Classical Heisenberg spins on the Shastry–Sutherland lattice, with J₁, J₂, J₃, J₆ and J₇

The infinite Shastry–Sutherland lattice has sites (1,−2), (−2,−1), (2,1), (−1,2), repeated with periods (6,0) and (0,6), with metric R² = x² + y². Each site has a classical unit vector S in three dimensions, and H = Σ J Sᵢ·Sⱼ, counting each pair once, with couplings labelled by symmetry class.

class | R² | example | pairs per site
1 | 8 | (4,−1) to (2,1) | 1/2
2 | 10 | (2,1) to (−1,2) | 2
3 | 20 | (−2,−1) to (2,1) | 1
6 | 36 | (−4,1) to (2,1) | 2
7 | 58 | (−5,−2) to (2,1) | 2

Bound the ground-state energy per site, E₀, for (J₁, J₂, J₃, J₆, J₇) = (12, −11, 2, 3, 3), (−12, 11, 8, 2, 2), (6, 4, −3, 1, 1) and (5, −1, −2, 1, 1).

Decimal bounds are rounded outwards (lower ones down, upper ones up). Gaps come from the printed bounds.

The Luttinger–Tisza method relaxes |S| = 1 on every site to ⟨|S|²⟩ = 1 on average. The energy is then a quadratic form in Fourier modes, so E₀ ≥ min λ(k), where λ is the lowest eigenvalue of Λ = ½ Σ J e^(ik·r), summed over the separations r from one sublattice to another. Here k·r = ux + vy, and the sublattices are those of (2,1), (1,−2), (−1,2) and (−2,−1). The nonzero upper entries are
Λ₁₁ = Λ₂₂ = Λ₃₃ = Λ₄₄ = J₆(cos 6u + cos 6v)
Λ₁₂ = Λ₃₄ = (1/2)J₂(e^(i(−u+3v)) + e^(i(−u−3v))) + (1/2)J₇(e^(i(−7u+3v)) + e^(i(−7u−3v)))
Λ₁₃ = Λ₂₄ = (1/2)J₂(e^(i(3u+v)) + e^(i(−3u+v))) + (1/2)J₇(e^(i(3u+7v)) + e^(i(−3u+7v)))
Λ₁₄ = (1/2)J₁ e^(i(2u−2v)) + (1/2)J₃(e^(i(2u+4v)) + e^(i(−4u−2v)))
Λ₂₃ = (1/2)J₁ e^(i(−2u−2v)) + (1/2)J₃(e^(i(4u−2v)) + e^(i(−2u+4v)))

Symmetric points of the zone, with some exact eigenvalues, are:
k₁ = (0°, 0°): (J₁ − 4J₂ + 2J₃ + 4J₆ − 4J₇)/2, (4J₆ − J₁ − 2J₃)/2 (×2), (J₁ + 4J₂ + 2J₃ + 4J₆ + 4J₇)/2
k₂ = (30°, 0°)
k₃ = (30°, 30°): (J₁ − 2J₃ − 4J₆)/2 (×2), (2J₃ − J₁ − 4J₆)/2 (×2)

For (12, −11, 2, 3, 3), in terms of each class's mean C = ⟨Sᵢ·Sⱼ⟩, the energy per site is E = 6C₁ − 22C₂ + 2C₃ + 6C₆ + 6C₇ ≥ −42. A squared sum of the spins a, b, c, … of a cluster is never negative, and averaging it over the cluster's symmetry images constrains these means. Brackets give the classes of its pairs. Elaborate squares can do better than simple ones, but are listed only where they match the best bound from λ.
On the triangle a (2,1), b (−1,2), c (1,4) [bc in class 1; ab, ac in 2], L₁ = ⟨|b + c − a|²⟩ = 3 + 2C₁ − 4C₂ ≥ 0.
On the triangle a (1,−2), b (2,1), c (1,4) [ab, bc in 2; ac in 6], L₂ = ⟨|a − b + c|²⟩ = 3 − 4C₂ + 2C₆ ≥ 0.
On a (1,−2), b (2,1), c (5,2), d (−2,5) [ab, bc in 2; ac, bd in a further class 4, with R² = 32; ad, cd in 7], ⟨|a − b + c + d|²⟩ = 4 − 4C₂ + 4C₇, so L₃ = 1 − C₂ + C₇ ≥ 0.
On a (1,−2), b (2,1), c (−1,2), d (1,4) [cd in 1; ab, bc, bd in 2; ac in 3; ad in 6], ⟨|a − b + c + d|²⟩ = 4 + 2C₁ − 6C₂ + 2C₃ + 2C₆, so L₄ = 2 + C₁ − 3C₂ + C₃ + C₆ ≥ 0.
On (1,−2), (8,1), (1,4) [ac in 6; ab, bc in 7], L₅ = ⟨|a + b + c|²⟩ = 3 + 2C₆ + 4C₇ ≥ 0. So E + 19 = 2L₁ + (5/4)L₂ + 3L₃ + 2L₄ + (3/4)L₅ ≥ 0.
In floating point, λ = −2, −15.2315, −10 at the symmetric points. The least found is −15.2900, at k = (28.7°, 0°). A grid of N steps along each reciprocal period misses at most B(2π/N)²/8, where B sums bounds on Λ's second derivatives in those phases. With B = 218/9, the grids N = 8, 64, 8192 (refined only where needed, in interval arithmetic) have the least λ = −15.2315, −15.2855, −15.28998, and so prove E₀ ≥ −17.1, −15.315, −15.2900, in 0.4 s.
Coplanar spins at azimuth k·r + φ on the site at r (one φ for each sublattice), with k = (28.7°, 0°), φ = (0°, 4.9°, 180°, −175.1°), all at polar angle 90° (as whenever none is given), have C = (−0.46484, 0.42347, −0.06223, 0.00463, −0.51464) and E ≤ −15.2899. So −15.2900 ≤ E₀ ≤ −15.2899. Relative to the size of the upper bound, the gaps were 175% (bonds), 24% (squares) and 0.00065% (Luttinger–Tisza, all from the grid and rounding). The lower bound used only ⟨|S|²⟩ = 1, so it holds for every mode. The uniform mode has eigenvalue −2, so at magnetization M, E ≥ −15.2900 + 13.29M², and a field h ≥ 26.58, which adds −hM, saturates the spins.

For (−12, 11, 8, 2, 2), E = −6C₁ + 22C₂ + 8C₃ + 4C₆ + 4C₇ ≥ −44.
On the square a (1,−2), b (−2,−1), c (2,1), d (−1,2) [ab, ac, bd, cd in 2; ad, bc in 3], ⟨|a + b + c + d|²⟩ = 4 + 8C₂ + 4C₃, so L₆ = 1 + 2C₂ + C₃ ≥ 0.
On a (1,−2), b (2,1), c (8,1), d (1,4) [ab, bd in 2; ad, bc in 6; ac, cd in 7], ⟨|a + b + c + d|²⟩ = 4 + 4C₂ + 4C₆ + 4C₇, so L₇ = 1 + C₂ + C₆ + C₇ ≥ 0. So E + 20 = 8L₆ + 4L₇ + 6(1 − C₁) + 2(1 + C₂) ≥ 0.
Here λ = −20, −10.8167, −18 at the symmetric points. The least found is −20, at k₁.
Collinear spins with k = (0°, 0°), φ = (0°, 180°, 180°, 0°) have C = (1, −1, 1, 1, −1) and E = −20. So E₀ = −20. The gaps were 120% (bonds) and 0 (squares).

For (6, 4, −3, 1, 1), E = 3C₁ + 8C₂ − 3C₃ + 2C₆ + 2C₇ ≥ −18.
On a (1,−2), b (−4,1), c (2,1), d (−1,2), e (1,4) [de in 1; ac, bd, cd, ce in 2; ad in 3; ab, be in a further class 5, with R² = 34; ae, bc in 6], ⟨|b + c + 2d + e − a|²⟩ = 8 + 4C₁ + 8C₂ − 4C₃, so L₈ = 2 + C₁ + 2C₂ − C₃ ≥ 0. So E + 8 = 2L₇ + 3L₈ ≥ 0.
Here λ = −8, −4.2426, −8 at the symmetric points. The least found is −8, at k₁ and k₃.
Collinear spins with k = (0°, 0°), φ = (0°, 180°, 180°, 0°) have C = (1, −1, 1, 1, −1) and E = −8. So E₀ = −8. The gaps were 125% (bonds) and 0 (squares).

For (5, −1, −2, 1, 1), E = (5/2)C₁ − 2C₂ − 2C₃ + 2C₆ + 2C₇ ≥ −21/2.
On a (−2,−1), b (2,1), c (−1,2), d (5,2) [ac, bc, bd in 2; ab in 3; cd in 6; ad in 7], ⟨|a − b + c + d|²⟩ = 4 − 2C₂ − 2C₃ + 2C₆ + 2C₇, so L₉ = 2 − C₂ − C₃ + C₆ + C₇ ≥ 0. So E + 13/2 = 2L₉ + (5/2)(1 + C₁) ≥ 0.
Here λ = 3/2, −3.2016, −13/2 at the symmetric points. The least found is −13/2, at k₃.
Coplanar spins with k = (30°, 30°), φ = (0°, 180°, 120°, 180°) have C = (−1, 0, 1, −1, 0) and E = −13/2. So E₀ = −13/2. The gaps were 62% (bonds) and 0 (squares).